Delsarte–Yudin bounds for 33 particles on a circle with the dome-shaped repulsion max(0, 1 − (r/1.7)²)²

N = 33 classical particles lie on the unit circle in ℝ², and r is the chord between two. The energy E sums max(0, 1 − (r/1.7)²)² over all 528 pairs, and E₀ is its minimum. Particles may coincide.

Bounds are rounded outwards (lower ones down, upper ones up). Gaps and the slack on the trial come from the printed bounds, and shares of the slack are rounded so that they add up.

Write max(0, 1 − (r/1.7)²)² as f(t), with t = x·y = 1 − r²/2. For a pair at the angle θ put P_k(t) = cos kθ. By the addition theorem, each structure factor S_k = 1 + (2/33) Σ_pairs P_k(t) is a sum of squares. For h = Σ c_k P_k,
E = 544.5 c₀ − 16.5 h(1) + Σ_pairs (f − h) + 16.5 Σ_(k≥1) c_k S_k,
so E₀ ≥ 544.5 c₀ − 16.5 h(1) if h ≤ f and c₁, c₂, … ≥ 0. Numerically f = 0.307 + 0.476 P₁ + 0.201 P₂ + 0.0234 P₃ − 0.0104 P₄ + 0.00195 P₅ + 0.00152 P₆ + … The negative P₄ term rules out h = f.

Linear programs find h, and interval arithmetic proves h ≤ f. The dual optimum (uncertified) gives a particle w partners at each contact point t, and its first negative S_k shows the least degree worth trying next.
degree | t (w) with w ≥ 0.01 | f(t) | lower bound | next S_k ≤ −0.002 (k ≤ 33) | seconds
1 | −0.031 (32) | 0.082 | 43 | S₂ = −31 | 0.02
2 | −1 (10.9), 0.468 (21.1) | 0, 0.399 | 139.04 | S₃ = −31 | 0.02
3 | −1 (8.3), 0 (16.5), 1 (7.3) | 0, 0.095, 1 | 145.444 | – | 0.03

The best of 300 descents puts the particles on 4 sites, to within r = 0.02: 1 site holding 9 and 3 sites holding 8. Pairs of sites lie at t = −1 (×1), −0.999 (×1), −0.026 (×2), 0.026 (×2). Its S_k start 0.010, 0.032, 0.15, 33, 0.036, 0.043. Its verified energy gives 145.444 ≤ E₀ ≤ 145.707. Random positions average 162.28, so the correlation energy (the amount that the upper bound saves) is 16.57. Relative to the correlation energy, the gap is 620% at degree 1, 40% at 2 and 1.6% at 3.

A short certificate is exactly
h = 0.29739 + 0.4816 P₁ + 0.2026 P₂ + 0.0184 P₃,
with h ≤ f proved on 12 subintervals. It has h(1) = 0.99999 against f(1) = 1, so E₀ ≥ 145.429. Its slack on the trial is 0.278. From unrounded values, the S_k supply 84.2% of that, including S₁ (29.3%), S₂ (38.1%) and S₃ (16.8%). The table shares out the rest, assigning the trial's pairs to the nearest local minimum of f − h.
t | P₁, P₂, P₃ | f | h | pairs | share of slack
−1 | −1, 1, −1 | 0 | −0.00001 | 136 | 5.7%
0.001 | 0.001, −1, −0.003 | 0.09527 | 0.09522 | 272 | 9.7%
1 | 1, 1, 1 | 1.00000 | 0.99999 | 120 | 0.4%

The same h gives E₀ ≥ 0.148695N² − 0.499995N for every N.
N | lower | trial's sites × occupancy | upper
31 | 127.396 | 3×8 + 1×7 | 127.661
32 | 136.2638 | 4×8 | 136.2787
33 | 145.429 | 1×9 + 3×8 | 145.707
34 | 154.891 | 2×9 + 2×8 | 155.219
35 | 164.651 | 3×9 + 1×8 | 164.921

Must particles come close? If all pairs have r ≥ r₀, h ≤ f is only needed there, and degree 33 gives E ≥ 145.457 for r₀ = 0.02, E ≥ 145.524 for r₀ = 0.05 and E ≥ 147.28 for r₀ = 0.1. The last exceeds the upper bound, so every ground state has a pair with r < 0.1.